Two-dimensional H₂⁺ at a bond length of 0.2: a short moment bootstrap, with its complete proof

An electron moves in the xz plane around two fixed nuclei on the z axis: A, of charge 1, at z = −0.1, and B, of charge 1, at z = 0.1. Its distances are a from A and b from B. E is the ground-state energy. In atomic units, without the constant Coulomb energy between A and B,
  H = −∇²/2 + V, with V = −1/a − 1/b.
A large variational calculation gives E ≈ −6.46503 (computed), and the continuum starts at 0. The task is to bound E from below without a basis set, by a proof that can be checked by hand.

Use the elliptic coordinates λ = 5(a + b) and μ = 5(a − b), and let p = λ² − μ², so that λ ≥ 1, −1 ≤ μ ≤ 1 and V = −20λ/p. The lowest state is unique and has no nodes, so it is a function of λ and μ that is even in μ. With Δ = ∇²,
  |∇λ|² = 100(λ² − 1)/p, |∇μ|² = 100(1 − μ²)/p, ∇λ·∇μ = 0, Δλ = 100λ/p, Δμ = −100μ/p.

Let ψ be the lowest state, ⟨X⟩ the mean of X with weight |ψ|², and g = ∇ ln ψ. For any function f, ⟨f(H − E)⟩ = 0, which after integrating by parts reads
  ⟨f|g|²/2 + f(V − E) − Δf/4⟩ = 0.
For any vector field Y, integrating by parts gives
  ⟨Y·g + div Y/2⟩ = 0,
where div(h∇v) = ∇h·∇v + hΔv. Here Y and ∇f must stay bounded near the charges, have no jumps, and grow at most like a power, so that no boundary term is left. The bootstrap keeps a few of these identities, forgets that they come from a wave function, and allows any probability distribution of the configuration and of g that satisfies them. The bound is the lowest energy of any allowed distribution. An identity that this distribution already satisfies can't improve it alone. One that it violates may not either, if other distributions tie with it. To prove a bound, add the identities with multipliers, so that f and Y become sums. Completing the square in g gives
  ⟨f(V − E) − Δf/4 + div Y/2 − |Y|²/(2f)⟩ ≤ 0, provided that f ≥ 0.
So if the function in these brackets is nowhere negative with E₀ in place of E, then (E − E₀)⟨f⟩ ≥ 0, and E ≥ E₀. “Proved” means that this was verified rigorously for all configurations by Bernstein subdivision. Proved bounds are rounded outwards. Limits are for ε → 0⁺, and a vanishing probability can still add to a mean that is large there. The distributions are rounded, so they meet even the kept identities only to within about 3% of their terms.

Each round scans a list of 15 simple identities for single additions, taking each f with its matching Y. It also looks for groups, by adding all the identities up to some degree and, if they gain, dropping the least useful in turn. It sets aside additions that gain too little, are numerically doubtful, or would make more than 7 identities in all. Of the rest it keeps the one with the largest estimate of ln(old gap/new gap)/(n + 1), even if another has a better bound. Here n is the number of identities added, and the gap is to the computed E. Any other additions shown are picked afterwards, and only if their bounds are worse and don't nearly tie. The tests on the distributions also come afterwards, and play no part in the choice.

Start with (1) and (2):
  (1) f = 1: ⟨|g|²⟩/2 − 20⟨λ/p⟩ − E = 0.
  (2) Y = ∇λ: ⟨∇λ·g⟩ + 50⟨λ/p⟩ = 0.
With f = 1 and Y = 0.4∇λ, E ≥ −8 is proved.
The allowed distribution with the lowest energy is about this one (computed), which no wave function has:
  probability 1 at λ = 6, μ = 1 (on the axis, 0.50 from B), with g = −0.4∇λ
  probability 1.3ε at λ = 1 + ε, μ = 1 (at B), with g = −0.4∇λ

Round 1. Some of the candidate identities, tested on this distribution with E = −8:
  (3) Y = μ²∇λ: ⟨μ²∇λ·g⟩ + 50⟨λμ²/p⟩ = 0.
    Here the left side is −40.0 + 41.1 ≈ 1.1.
  (4) Y = μ∇μ: ⟨μ∇μ·g⟩ + 50⟨1/p⟩ − 100⟨μ²/p⟩ = 0.
    Here the left side is 0 + 33.9 − 67.9 ≈ −34.0.
  (5) f = λ: ⟨λ|g|²⟩/2 − 25⟨λ/p⟩ − 20⟨λ²/p⟩ − E⟨λ⟩ = 0.
    Here the left side is 48.0 − 20.5 − 33.6 + 48.0 ≈ 41.9.
  (6) Y = λ∇λ: ⟨λ∇λ·g⟩ + 100⟨λ²/p⟩ − 50⟨1/p⟩ = 0.
    Here the left side is −240 + 168 − 34 ≈ −106.
Adding identities to those kept so far would give (computed):
  (3): no gain (meaning under about 1% of what is left to gain)
  (4): E ≥ −6.69
  (5) and (6): no gain
Keep (4). The optimum is near f = 1 and Y = 0.347∇λ − 0.0668μ∇μ.
The search goes on, and adds identities in one more round. A short proof is then sought for each round in turn, from the last back, and this is the latest round that gives one. The best bound proved along the way, by Bernstein subdivision, is E ≥ −6.528, with f = 1 + 0.002λ² and Y = (0.3326 + 0.009λ)∇λ − 0.065μ∇μ.

No short proof is found for E₀ = −6.7, so settle for E₀ = −6.8. Try larger and larger scales for the multipliers, rounding them to whole numbers one at a time and optimizing the rest again. The shortest proof found has f = 100 and Y = 35∇λ − 7μ∇μ. Then
  Δf = 0
  div Y = −700(1 − 5λ − 2μ²)/p
  |Y|² = 122500(λ² − 1)/p + 4900μ²(1 − μ²)/p
  U = f(V − E₀) − Δf/4 + div Y/2 = −10(35 + 25λ − 68p − 70μ²)/p
No term of f is negative, so it remains to show that 2fU ≥ |Y|². Multiply by D = λ² − μ², which is positive:
  2DU = −700 − 500λ + 1360λ² + 40μ²
  D|Y|² = −122500 + 122500λ² + 4900μ² − 4900μ⁴
  N = D(2fU − |Y|²) = 52500 − 50000λ + 13500λ² − 900μ² + 4900μ⁴
N/(Df²) is lowest near λ = 2.1, μ = 0, so try simple squares, including some that are small there, along with factors that can't be negative in any configuration, and choose among them by linear programming:
  N = 12500(2 − λ)² + 900(1 − μ²) + 1600 + 1000λ² + 4900μ⁴
In the final forms, every term is a product of squares and of factors that are nonnegative in the allowed ranges, so N ≥ 0 everywhere, and E ≥ −6.8.